24 spin-polarized fermions on Haldane's sphere at 2l = 41 with dipolar repulsion

N = 24 spin-polarized fermions share the 42 orbitals of one Landau level on a sphere, a finite shell with l = 41/2. That is the value 2l = (5/3) N + 1 of Jain's ν = 3/5 state. With n_m the number of pairs of angular momentum 2l − m (m odd), and Haldane's pseudopotentials V_m as coefficients,
H = 2.3499 n₁ + 0.3049 n₃ + 0.1386 n₅ + 0.0849 n₇ + 0.0598 n₉ + 0.0458 n₁₁ + 0.037 n₁₃ + 0.031 n₁₅ + 0.0268 n₁₇ + 0.0237 n₁₉ + 0.0214 n₂₁ + 0.0196 n₂₃ + 0.0181 n₂₅ + 0.017 n₂₇ + 0.0161 n₂₉ + 0.0154 n₃₁ + 0.0149 n₃₃ + 0.0145 n₃₅ + 0.0142 n₃₇ + 0.014 n₃₉ + 0.014 n₄₁.
These are the rounded values for 10/r³ in the n = 0 Landau level, with r the chord in magnetic lengths ℓ and radius √(41/2). There is no neutralizing background. Bound the ground-state energy E.

Bounds are rounded outwards (lower ones down, upper ones up), and the certificate's constant down. Gaps come from the printed numbers, and the shares of the excess are rounded to sum to 100%.

The 21 numbers n_m ≥ 0 sum to 276. Spread evenly over the pair states they give 79.08, the mean energy of all 3.5×10¹¹ states. The occupations 110000111111110000000111111111000000111110 of the L_z orbitals give E ≤ 64.58. An unrestricted determinant (0.8 s) gives E ≤ 61.96. Gaps to the best upper bound are given as shares of the 17.12 gained below that mean.

Minimizing ⟨H⟩ over mean n_m, under conditions that every state obeys, bounds E from below. The rank-k density multipole has the square G_k = 24 + 2 Σ R_k(m) n_m ≥ 0, where the 6j symbol in R_k(m) = 42(−1)^m{41/2 41/2 41−m; 41/2 41/2 k} makes it a polynomial in x = (41 − m)(42 − m)/881.5 − 1: R₁ = x, R₂ = (5289 x² + 6 x − 1763)/3520. The 18 holes form h_m = n_m − (1/7) w_m ≥ 0 pairs in a channel of w_m states, so n₁ ≥ 81/7, n₃ ≥ 11, n₅ ≥ 73/7 and so on.
With G₁ alone, the minimum 10.85 has n₁₁ ≈ 72.92 and n₁₃ ≈ 203.08, where R₁ ≈ 0.055, −0.079 and G₁ = 0. Dually, with rounded multipliers, every V_m ≥ 0.0421 + 0.0657 R₁, and Σ R_k n_m ≥ −12, so E ≥ 276·0.0421 − 12·0.0657 ≥ 10.83.
With G₁ and G₂ alone, the minimum 15.81 has n₇ ≈ 96.32, n₉ ≈ 111.83 and n₄₁ ≈ 67.85, where R₂ ≈ −0.316, −0.442, 1.000 and G₁ = G₂ = 0. Dually, again with rounded multipliers, every V_m ≥ 0.0649 + 0.1135 R₁ + 0.0626 R₂, so E ≥ 276·0.0649 − 12·0.1761 ≥ 15.79.
With G₁, …, G₃ alone, the minimum 21.45 has n₅ ≈ 128.00, n₇ ≈ 12.03, n₂₁ ≈ 17.99 and n₂₃ ≈ 117.98, where R₃ ≈ −0.434, −0.421, 0.428, 0.347 and G₁ = G₂ = G₃ = 0.
With G₁, …, G₄ alone, the minimum 26.90 has n₃ ≈ 45.83, n₅ ≈ 64.84, n₁₇ ≈ 101.49, n₁₉ ≈ 34.65 and n₄₁ ≈ 29.19, where R₄ ≈ −0.427, −0.316, 0.043, −0.158, 1.000 and G₁ = G₂ = G₃ = G₄ = 0.
Each row gives the bound, and the multipole that its minimum violates most, both from unrounded n_m.
conditions | E ≥ | gap | worst multipole | time
G_k, k ≤ 1 | 10.85 | 299% | G₂ = −248 | 1 ms
G_k, k ≤ 2 | 15.81 | 270% | G₃ = −256 | 2 ms
G_k, k ≤ 3 | 21.45 | 237% | G₄ = −167 | 3 ms
G_k, k ≤ 4 | 26.90 | 205% | G₅ = −147 | 4 ms
G_k, k ≤ 5 | 29.51 | 190% | G₆ = −104 | 6 ms
G_k, k ≤ 6 | 36.66 | 148% | G₁₅ = −109 | 9 ms
G_k, k ≤ 8 | 40.02 | 128% | G₁₁ = −25 | 10 ms
G_k, k ≤ 10 | 40.02 | 128% | G₁₁ = −25 | 10 ms
G_k, k ≤ 12 | 40.17 | 127% | G₁₃ = −28 | 20 ms
G_k, k ≤ 16 | 42.66 | 113% | G₁₇ = −39 | 30 ms
G_k, k ≤ 20 | 44.50 | 102% | G₂₈ = −19 | 80 ms
G_k, k ≤ 28 | 44.55 | 102% | G₃₁ = −9.1 | 0.2 s
G_k, k ≤ 41 | 44.60 | 101% | all ≥ 0 | 0.4 s
all G_k, holes | 49.30 | 74% | all ≥ 0 | 0.4 s

A rounded certificate for the full linear program subtracts
0.1649 G₁ + 0.17 G₂ + 0.1289 G₃ + 0.0747 G₄ + 0.0309 G₅ + 0.007 G₆ + 0.0002 G₉ + 0.0008 G₁₆ + 0.0014 G₁₇ + 0.0011 G₁₈ + 0.0002 G₁₉ + 0.0001 G₃₁ + 1.6346 h₁ + 0.005 h₇ + 0.0048 h₉ + 0.0007 h₁₉ + 0.0004 h₂₁ + 0.0004 h₃₇
from H, leaving the constant 5.09107 and pair energies ≥ 0.16000. So E ≥ 276·0.16000 + 5.09107 ≥ 49.25. The best trial state's excess of 12.71 over that sits, by unrounded values, in h₁ (83%), G₃ (5%), G₄ (4%) and G₂ (3%), with the other 5% in smaller terms. The unrounded certificate, which isn't printed, proves the stronger 49.30.

For cubic O, O†O + OO† has no three-body part, so it constrains the n_m too. Its positivity for O = a†a†a† (T1: 57 blocks up to 7×7, 0.2 s) gives 49.61 (gap 72%). Adding O = a†a†a (T2: 61 blocks up to 21×21, 0.6 s) gives 54.07 (gap 46%). In all, 54.07 ≤ E ≤ 61.96, with the lower bound from the run with T2, whose own certificate isn't printed.

The mean n_m for m ≤ 19 at each optimum, and the structure factor from all the unrounded n_m (uncertified):
m | x | spread evenly | linear program | + T1, T2 | best trial
1 | 0.86 | 25.97 | 11.57 | 13.89 | 18.02
3 | 0.68 | 24.68 | 36.03 | 36.63 | 28.92
5 | 0.51 | 23.40 | 36.13 | 23.35 | 26.45
7 | 0.35 | 22.12 | 9.86 | 16.66 | 19.90
9 | 0.20 | 20.84 | 9.29 | 19.43 | 18.44
11 | 0.06 | 19.55 | 21.13 | 23.52 | 19.94
13 | −0.08 | 18.27 | 29.45 | 20.97 | 20.68
15 | −0.20 | 16.99 | 29.49 | 17.85 | 19.21
17 | −0.32 | 15.71 | 10.45 | 14.22 | 16.39
19 | −0.43 | 14.43 | 6.43 | 12.95 | 13.69
G_k/24 for k = 1, …, 12, linear program: 0, 0, 0, 0, 0, 0, 2.23, 2.39, 0, 0.37, 0.79, 0.84.
+ T1, T2: 0.00, 0.03, 0.07, 0.14, 0.24, 0.41, 1.04, 1.67, 1.05, 0.74, 0.56, 0.42.
Best trial: 0.04, 0.10, 0.18, 0.28, 0.37, 0.46, 1.17, 0.92, 0.62, 0.60, 0.56, 0.52.

Adding ⟨H⟩ ≤ 61.96 and extremizing each quantity proves that every ground state has 13.88 ≤ ⟨n₁⟩ ≤ 18.54, 21.07 ≤ ⟨n₃⟩ ≤ 37.68, 2.32 ≤ ⟨G₇⟩ ≤ 50.10 and G₁ ≤ 16.1. As L(L + 1) = 440.75 G₁, its angular momentum is L ≤ 83, out of a possible 216.